Choosing moments to bound the energy of the anion of pyrazine in the Hubbard model

The neutral parent is C₄H₄N₂, with the SMILES c1cnccn1. Its six heavy atoms, numbered in that order, have one π orbital each, and the six bonds are 1–2–3–4–5–6 and 1–6. The Hamiltonian is H = −t Σ hᵢⱼ + Σ εᵢnᵢ + U Σ nᵢ↑nᵢ↓, where hᵢⱼ = Σσ (c†ᵢσ cⱼσ + h.c.) hops along a bond. Here t = 1 and U = 4, so energies are in units of t. The site energy εᵢ is −0.5 on nitrogens 3 and 6, and 0 elsewhere.

E₀ is the lowest energy of this finite lattice model with seven π electrons. Which of 10 families of constraints raise a lower bound on it most cheaply?

Bounds are rounded outwards (lower ones down, upper ones up), and in the table of candidates, shares between 1.5% and 2% are rounded down. Unless stated otherwise, gaps and percentages come from the printed numbers.

The Hückel levels are −2.186, −1.351, −1, 0.686, 1 and 1.851, so seven free electrons leave an open shell, with one in the orbital at 0.686, at a total of −8.39. With the interaction, the best determinant found gives E₀ ≤ −0.737, and a Lanczos vector of spin 1/2 over 300 determinants gives E₀ ≤ −1.614. Their difference, 0.877, serves as the correlation energy.

A ground state chosen with total Sᶻ = ½ makes the matrix ⟨A†B⟩ positive semidefinite for A, B in any list of operators, and has ⟨A†(Σnᵢ − 7)⟩ = ⟨A†(Sᶻ − ½)⟩ = 0, so the least ⟨H⟩ under these conditions is a lower bound. The first list has 1, cᵢσ, nᵢ, nᵢ↑nᵢ↓, cᵢ↑cᵢ↓, the spins Sᵢ and their adjoints. Averaging over the four permutations of the atoms that preserve H leaves 72 unknown moments, and the bound is −4.388. No state has the optimal moments found. They make atom 1 empty, single and double with probabilities p₀ = 0.000, p₁ = 0.970 and p₂ = 0.030, for which Cauchy–Schwarz limits √(⟨h₁₂⟩² + ⟨h₁₆⟩²) to √(8p₁)(√p₀ + √p₂) = 0.48, yet they have √(1.528² + 0.973²) = 1.81.

At atom 1 the equations of motion are
  [c₁↑, H] = −c₂↑ − c₆↑ + 4n₁↓c₁↑,
  [n₁↓c₁↑, H] = 4n₁↓c₁↑ − (n₁↓c₂↑ − S⁻₁c₂↓ + c†₂↓c₁↑c₁↓) − (n₁↓c₆↑ − S⁻₁c₆↓ + c†₆↓c₁↑c₁↓).
They suggest some of these 10 candidates, each taken together with adjoints, spin-rotated images and i ↔ j:
- Hubbard operators: nᵢ↓cᵢ↑ on the 6 atoms
- hops: Σσ c†ᵢσ cⱼσ on the 6 bonds
- spin-flip hops: c†ᵢ↑cⱼ↓ on the 6 bonds
- spin-dressed electrons: Sᶻᵢcⱼ↑ + S⁻ᵢcⱼ↓ on the 6 bonds
- pair-dressed holes: c†ⱼ↓cᵢ↑cᵢ↓ on the 6 bonds
- electron triples: cᵢ↑cᵢ↓cⱼ↑ on the 6 bonds
- assisted hops: Σσ (nᵢ,−σ − ½)c†ᵢσ cⱼσ on the 6 bonds
- distant charge dressings: nᵢcₖ↑ on the 6 pairs i, k two bonds apart
- distant pairs: cᵢσ cₖσ′ on the 6 pairs i, k two bonds apart
- three-site operators: the spin-½ parts of c†cc, one factor per atom, on the 6 connected triples

Each round tries every candidate left. The table gives the share of the remaining gap that it closes, and in brackets the moments that it adds. Of those that close at least 2% and a third of the round's largest share, the best per added moment is kept. A row ends when its family is kept. We stop after six rounds. Figures for sets whose bounds aren't printed use unrounded values.

candidate | round 1 | round 2 | round 3 | round 4 | round 5 | round 6
Hubbard operators | 74% (28)
hops | 27% (36) | 0% (30) | 0.1% (27) | 4% (6) | 13% (6)
spin-flip hops | 5% (65) | 0% (59) | 1.6% (53) | 1.9% (22) | 1% (22) | 1% (22)
spin-dressed electrons | 0% (74) | 55% (88)
pair-dressed holes | 43% (63) | 10% (81) | 7% (125) | 24% (182)
electron triples | 0% (56) | 0% (48) | 0% (44) | 5% (20) | 17% (20) | 6% (20)
assisted hops | 42% (89) | 7% (77) | 0.1% (77) | 7% (61) | 17% (61) | 16% (67)
distant charge dressings | 0.3% (69) | 5% (77) | 2% (132) | 21% (234) | 21% (246) | 24% (243)
distant pairs | 0.2% (49) | 0% (43) | 0.1% (43) | 0% (24) | 0% (18) | 0% (18)
three-site operators | 0% (321) | 8% (385) | 24% (531)

round | added | moments | largest block | seconds for the kept set | E₀ ≥ | gap/correlation energy
1 | Hubbard operators | 100 | 6 | 0.08 | −2.346 | 83%
2 | spin-dressed electrons | 188 | 7 | 0.2 | −1.942 | 37%
3 | three-site operators | 719 | 16 | 4.4 | −1.864 | 29%
4 | pair-dressed holes | 901 | 19 | 5.4 | −1.805 | 22%
5 | hops | 907 | 19 | 5.6 | −1.780 | 19%
6 | assisted hops | 974 | 19 | 5.7 | −1.754 | 16%

The spin-dressed electrons work together with the Hubbard operators: they raise the bound by under 0.001 in round 1, but by 0.404 in round 2. Once the Hubbard operators are in, the gain from pair-dressed holes falls from 1.184 to 0.071. Leaving one family out of the final set multiplies its gap by 1.47 (Hubbard operators), 2.4 (spin-dressed electrons), 1.75 (three-site operators), 1.37 (pair-dressed holes), 1.13 (hops) and 1.19 (assisted hops).

Here are some uncertified moments of the optima found, beside the symmetry-averaged trial state's. Spin correlations are left out where the energy needn't fix them yet.

moment | round 1 | round 2 | round 6 | trial state
⟨n₁⟩ | 1.132 | 1.132 | 1.124 | 1.105
⟨n₃⟩ | 1.236 | 1.236 | 1.251 | 1.290
⟨n₁↑n₁↓⟩ | 0.181 | 0.195 | 0.194 | 0.190
⟨n₃↑n₃↓⟩ | 0.267 | 0.273 | 0.291 | 0.321
⟨h₁₂⟩ | 1.023 | 1.050 | 1.080 | 1.259
⟨h₁₆⟩ | 1.023 | 0.980 | 0.943 | 0.855
⟨S₁·S₂⟩ | – | −0.303 | −0.284 | −0.377
⟨S₁·S₆⟩ | – | −0.242 | −0.187 | −0.127

The mean occupations per one-electron orbital, each rounded on its own, are:

level | round 1 | round 2 | round 6 | trial state
−2.186 | 1.998 | 1.891 | 1.870 | 1.851
−1.351 | 1.855 | 1.889 | 1.893 | 1.923
−1.000 | 1.790 | 1.845 | 1.830 | 1.817
0.686 | 0.644 | 0.700 | 0.783 | 1.014
1.000 | 0.560 | 0.532 | 0.474 | 0.229
1.851 | 0.154 | 0.142 | 0.150 | 0.166

With the multipliers checked in interval arithmetic, the families kept give −1.754 ≤ E₀ ≤ −1.614. For other values of U, here is the bracket with the first list and Hubbard operators, and the share of it that one more family closes.

U | 1 | 2 | 8 | 16
E₀ ≤ | −6.438 | −4.674 | 3.412 | 12.096
E₀ ≥ | −6.542 | −5.010 | 2.352 | 10.895
hops | 0% | 0% | 0% | 0%
spin-flip hops | 0% | 0% | 0% | 0%
spin-dressed electrons | 60% | 60% | 54% | 54%
pair-dressed holes | 23% | 15% | 5% | 2%
electron triples | 0% | 0% | 0% | 0%
assisted hops | 0% | 0% | 28% | 56%
distant charge dressings | 10% | 8% | 4% | 4%
distant pairs | 0% | 0% | 0% | 0%
three-site operators | 20% | 12% | 5% | 3%